Free energy of a lattice gas with plaquette interactions

Each site of the infinite square lattice is empty (0) or occupied (1). Every 2×2 block has Boltzmann weight 2 with no particle, just a diagonal pair or three particles; 1 with one particle, just a pair along x or four particles; and is otherwise forbidden. Bound κ = lim Z^(1/N), where Z sums these weights on a rectangle of N sites with free boundaries. The free energy per site is −kT ln κ.

Bounds are rounded outwards (lower ones down, upper ones up), and the gaps between them come from the printed numbers.

Let λₙ and μₙ be the growth factors of Z per row on an open strip and on a cylinder, with rows of n sites along x. Building Z column by column instead uses a matrix S that is symmetric, because the weights are mirror symmetric. Rayleigh's principle for S, with half of a strip as trial vector, gives κ^(n−m) ≥ λₙ/λₘ for odd m < n, and tr Sⁿ gives κⁿ ≤ μₙ for even n (Calkin–Wilf).

Each growth factor is the top eigenvalue of a transfer matrix T. Rows equivalent under spatial symmetry form one class. Entry (i, j) sums the weights of all rows of class j that can follow one of class i. Rows that are forbidden, or that nothing can follow, are left out.

Strip of 1, on 0, 1: T = [1 1; 1 1], so λ₁ = 2.
Strip of 2, on 00, 01, 11: T = [2 2 1; 1 2 2; 1 4 1] has the characteristic factor x³ − 5x² − 3x + 8, so λ₂ ≈ 5.2812.
Cylinder of 2, joined both ways round, on 00, 01, 11: T = [4 2 1; 1 4 4; 1 8 1] has the characteristic factor x³ − 9x² − 11x + 102, so μ₂ ≈ 8.9567.
Strip of 3, on 000, 001, 010, 011, 101, 111: T = [4 4 1 2 1 1; 2 1 2 4 0 2; 1 4 0 0 4 4; 1 4 0 4 4 2; 1 0 4 8 0 4; 1 4 4 4 4 1] maps (13, 12, 15, 17, 20, 20) to (189, 176, 221, 249, 289, 289), so 289/20 ≤ λ₃ ≤ 221/15. Numerically, λ₃ ≈ 14.574.
Cylinder of 3, on 000, 001, 011, 111: T = [8 6 3 1; 2 4 4 4; 1 4 16 4; 1 12 12 1] maps (7, 7, 15, 13) to (156, 154, 327, 284), so 327/15 ≤ μ₃ ≤ 156/7. Numerically, μ₃ ≈ 21.860.
Strip of 4, on 0000, 0001, 0010, 0011, 0101, 0110, 0111, 1001, 1011, 1111: T = [8 8 4 4 2 1 2 2 2 1; 4 2 5 5 2 2 4 0 2 2; 2 5 2 2 4 0 4 2 4 4; 2 5 2 2 4 4 6 2 4 2; 1 2 4 4 8 0 8 0 8 8; 1 4 0 8 0 0 0 4 16 4; 1 4 4 6 8 0 4 4 12 2; 2 0 4 4 0 4 8 0 0 4; 1 2 4 4 8 8 12 0 8 4; 1 4 8 4 16 4 4 4 8 1] maps (28, 26, 29, 33, 49, 40, 47, 26, 56, 55) to (1131, 1062, 1190, 1334, 1984, 1616, 1912, 1060, 2272, 2235), so 1131/28 ≤ λ₄ ≤ 1190/29. Numerically, λ₄ ≈ 40.603.
Cylinder of 4, on 0000, 0001, 0011, 0101, 0111, 1111: T = [16 16 8 2 4 1; 4 9 4 4 8 4; 2 4 12 0 16 4; 1 8 0 16 32 16; 1 8 16 16 32 4; 1 16 16 32 16 1] maps (5, 5, 6, 15, 14, 14) to (308, 317, 382, 957, 885, 899), so 308/5 ≤ μ₄ ≤ 899/14. Numerically, μ₄ ≈ 63.514.
Cylinder of 6, on 000000, 000001, 000011, 000101, 000111, 001001, 001011, 001111, 010101, 010111, 011011, 011111, 111111: T = [64 96 48 24 24 12 24 12 2 6 3 6 1; 16 44 20 25 25 8 24 20 4 12 4 16 4; 8 20 41 4 20 8 48 20 0 16 16 24 4; 4 25 4 36 36 4 16 16 16 48 0 48 16; 4 25 20 36 28 4 32 24 16 32 16 36 4; 4 16 16 8 8 8 32 32 0 0 16 32 16; 2 12 24 8 16 8 64 40 0 32 32 80 16; 2 20 20 16 24 16 80 40 0 64 16 48 4; 1 12 0 48 48 0 0 0 64 192 0 192 64; 1 12 16 48 32 0 64 64 64 128 64 144 16; 1 8 32 0 32 16 128 32 0 128 128 128 16; 1 16 24 48 36 16 160 48 64 144 64 64 4; 1 24 24 96 24 48 192 24 128 96 48 24 1] maps (8, 8, 10, 15, 14, 9, 19, 18, 48, 44, 43, 42, 41) to (4018, 4021, 4882, 7496, 6980, 4496, 9504, 9020, 23704, 21960, 21160, 20660, 20209), so 4882/10 ≤ μ₆ ≤ 4021/8. Numerically, μ₆ ≈ 495.83.

Each eigenvalue lies between a Rayleigh quotient and the largest ratio (Tv)ᵢ/vᵢ of a positive vector (Collatz–Wielandt), and what follows uses those enclosures unrounded, or the exact values. The table skips some odd n, takes the best m, and gives the least gap so far in ln κ over the estimated entropy, Δ ≈ 0.465 per site.
n | m | κ ≥ | κ ≤ | gap/Δ | time
2 | 1 | 2.6406 | 2.9928 | 27% | <0.01 s
3 | 1 | 2.6994 | – | 22% | <0.01 s
4 | 3 | 2.7859 | 2.8231 | 2.9% | <0.01 s
5 | 3 | 2.7951 | – | 2.1% | <0.01 s
6 | 5 | 2.8091 | 2.8134 | 0.33% | <0.01 s
8 | 7 | 2.81205 | 2.81254 | 0.037% | <0.01 s
10 | 9 | 2.812394 | 2.812454 | 0.0046% | 0.01 s
12 | 11 | 2.8124355 | 2.8124431 | 0.00058% | 0.03 s
14 | 13 | 2.81244061 | 2.81244158 | 7.4×10⁻⁵% | 0.1 s
16 | 15 | 2.81244122 | 2.81244136 | 1.1×10⁻⁵% | 0.5 s

Parity matters here: μ₃^(1/3) = 2.796 is below κ. Strips and cylinders with rows along y give 2.81243 ≤ κ ≤ 2.81262 up to n = 10.

Altogether 1.034052867 ≤ ln κ ≤ 1.034052918. With all weights raised to the powers 1 ∓ 0.0005, μ₁₆ gives κ ≤ 2.81164104 and κ ≤ 2.81324204. As ln κ is convex in that power, chords to κ ≥ 2.81244122 bound its slope, the mean log weight per site: 0.56910 ≤ ⟨ln w⟩ ≤ 0.56941. So the entropy has 0.46464 ≤ ln κ − ⟨ln w⟩ ≤ 0.46496.